Bounds on ground-state correlations in the spinless model with two repulsions on the triangular lattice at n = 3/8

Spinless fermions move on an infinite two-dimensional lattice. The bond vectors, in the lattice basis, are of two types:
  α: (1,0), (0,1), (1,1), with t = 1, V = 3
  β (farther pairs): (1,−1), (2,1), (1,2), with t = 0, V = 0.75
Each site has twelve bonds.

  H = Σ_bonds [−t T_ij + V n_i n_j],

with T_ij = c†_i c_j + h.c. and n_i = c†_i c_i. There are n = 3/8 fermions per site, and e is the ground-state energy per site. What can be proved about ⟨n(00) n(01)⟩ and ⟨T(00,01)⟩ and about other local means, in any ground state averaged over the translations and point symmetries of H? Sites are named by position, so 10 is the site at (1,0).

Bounds and proved ranges are rounded outwards (lower ends down, upper ends up), and a tiny safety margin can shift even round values. Percentages and ratios come from the printed numbers.

The state's expectation values (moments) have the given density, and obey four more kinds of constraint. Minimizing and maximizing a mean over all symmetric moments that do so is a semidefinite program, whose dual certifies the range.

Positivity: ⟨O†O⟩ ≥ 0 for every O on one bond, and for all linear combinations of the following. Operators are taken from windows: those of radius 0 to 2, counted in bonds, around the sites 00 01 02 10 11 12 21 22 hold 8, 34 and 78 sites. The largest supplies c_i. That of radius 0 supplies n_i; c†_i c_j; c_i c_j; ñ_i c_j; ñ_i c_l. Here a pair i, j is a bond; l is two bonds from i; ñ_i = n_i − ½. Adjoints are included. Positivity is also imposed for all O on the sites 00 01 10 11 12 21 22. These involve 531 moments and give e ≥ 0.082.

Energy: a ground state lies below every trial state. Uncorrelated sites, filled at random, have energy 405/256. A Hartree–Fock state with about equal densities on all sites gives e ≤ 0.287. Separate strips holding 3/4 of the bonds, in matrix-product states of bond dimension 50, give e ≤ 0.333. So the moments' energy is held below 0.287.

Stationarity: ⟨[H, O]⟩ = 0 for every number-conserving O. A search among O of low degree gave no independent equations with no new moments.

Stability: the state is a ground state of H − μN for some chemical potential μ, so ⟨O†[H − μN, O]⟩ ≥ 0. This is imposed for linear combinations of one-site operators from the window of radius 0. Since μ is unknown, they have to conserve N. For Hermitian O it is the sum rule ⟨[O, [H, O]]⟩ ≥ 0:
  O = n(00) gives 6⟨T(00,01)⟩ ≥ 0.

The table has the proved ranges as constraints are added, and then as some are weakened again.
constraints | ⟨n(00) n(01)⟩ | ⟨T(00,01)⟩ | seconds
single bonds and energy | 0.000 to 0.170 | −0.096 to 0.751 | <0.1
positivity and energy | 0.058 to 0.122 | 0.217 to 0.350 | 8
+ stationarity | 0.058 to 0.122 | 0.217 to 0.350 | 9
+ stability | 0.058 to 0.122 | 0.217 to 0.350 | 9
no energy ceiling | 0.041 to 0.376 | −0.001 to 0.350 | 5
no energy ceiling and no stability | 0.041 to 0.376 | −0.283 to 0.350 | 6
For ⟨n(00) n(01)⟩, stationarity leaves the range as it is. With no ceiling it is 5.2 times as wide. For ⟨T(00,01)⟩, stationarity leaves the range as it is. With no ceiling it is 2.6 times as wide, and there stability cuts 45% of the range.

With all constraints, the proved ranges are these, beside uncertified values.
mean | bonds apart | proved range | best trial state
⟨T(00,01)⟩ | 1 | 0.217 to 0.350 | 0.343
⟨T(01,10)⟩ | 1 | −0.124 to 0.138 | −0.031
⟨T(02,10)⟩ | 2 | −0.146 to 0.094 | −0.059
⟨T(00,02)⟩ | 2 | −0.166 to 0.130 | −0.086
⟨n(00) n(01)⟩ | 1 | 0.058 to 0.122 | 0.111
⟨n(01) n(10)⟩ | 1 | 0.063 to 0.254 | 0.140
⟨n(02) n(10)⟩ | 2 | 0.044 to 0.230 | 0.140
⟨n(00) n(02)⟩ | 2 | 0.068 to 0.302 | 0.139

The energy itself is known to 16% of the 1.295 gained over the uncorrelated sites: 0.082 ≤ e ≤ 0.287.